Two proposed lower bounds for three attracting masses, 1, 1 and 5

In the 3D continuum (ħ = 1), three particles with masses 1, 1 and 5 have
H = p₁²/2 + p₂²/2 + p₃²/10 − 1/r₁₂ − 1/r₁₃ − 5/r₂₃.
E is the bottom of the spectrum at zero total momentum, with no exchange symmetry imposed.
Test these claims.
(a) E is concave in the inverse masses and couplings, so they may be replaced by their means, 11/15 and 7/3. Hall and Post's bound then gives E ≥ −(9/8)·(7/3)²/(11/15).
(b) With reduced masses 1/2, 5/6 and 5/6, no pair can lie below its own ground state, so E ≥ −1/4 − 5/12 − 125/12.

Final and intermediate bounds are rounded outwards (lower ones down, upper ones up) unless marked otherwise, with their coefficients rounded in the safe direction. The gap comes from the printed bounds.

1. A trial state. Any state's mean energy bounds E from above. Put r₁₂ = x + y, r₁₃ = x + z, r₂₃ = y + z, with volume r₁₂r₁₃r₂₃ dx dy dz. For the weight exp(−αx − βy − γz), let Π = αβγ. In units of 1/Π³, the overlap (the integral of 1) is 2(α + β + γ)(αβ + αγ + βγ) − 4Π, and the integral of 1/r₁₂ is 2α²β² + (α + β + γ)Π. By parts, ψ = e^(−F) has ⟨p²⟩ = ⟨∇²F⟩/2. Take ψ = exp(−r₁₂/2 − r₁₃ − 4r₂₃).
ψ² has (α, β, γ) = (3, 9, 10), Π = 270 and overlap 2·22·147 − 4·270 = 5388. 1/r₁₂ gives 2·27² + 5940 = 7398, 1/r₁₃ gives 2·30² + 5940 = 7740 and 1/r₂₃ gives 2·90² + 5940 = 22140.
Then p₁² gives (1/2)·7398 + 7740 = 11439, p₂² gives (1/2)·7398 + 4·22140 = 92259 and p₃² gives 7740 + 4·22140 = 96300. The kinetic energy is (1/2)·11439 + (1/2)·92259 + 0.1·96300 = 61479 and the net attraction is 7398 + 7740 + 5·22140 = 125838.
Multiplying the exponents by λ gives ⟨H⟩ ≤ 11.411λ² − 23.355λ. At λ ≈ 1.023, E ≤ −23.355²/(4·11.411) ≤ −11.95.

2. A bound that holds. Each of these momenta is conjugate to its pair's separation, and is squared using p₁ + p₂ + p₃ = 0:
k₁₂ = 0.9p₁ − p₂/10, k₁₂² = 0.9p₁² + p₂²/10 − 0.09p₃²
k₁₃ = p₁, k₁₃² = p₁²
k₂₃ = 0.78p₂ − 0.22p₃, k₂₃² = −0.1716p₁² + 0.78p₂² + 0.22p₃²
The kinetic energy is at least 0.348k₁₂² + 0.289k₁₃² + 0.596k₂₃², term by term:
p₁²: 0.9·0.348 + 0.289 − 0.1716·0.596 ≤ 1/2
p₂²: 0.1·0.348 + 0.78·0.596 ≤ 1/2
p₃²: −0.09·0.348 + 0.22·0.596 ≤ 0.1
As ak² − g/r ≥ −g²/(4a), E ≥ −(1/0.348 + 1/0.289 + 25/0.596)/4 ≥ −12.08.

3. The claims.
(a) comes to −8.36 (rounded down), and is false: the trial state lies at least 3.59 below it. Concavity runs the other way: the symmetric system is the mean of the six relabellings of this one, so its energy is at least E.
(b) comes to −11.09 (rounded down), and is false: the trial state lies at least 0.86 below it. At zero total momentum the pairs' kinetic energies add up to the total only with the weights (mᵢ + mⱼ)/7, which are 2/7, 6/7 and 6/7.

Result: −12.08 ≤ E ≤ −11.95. The gap is 1.1% of the trial state's total binding, 11.95.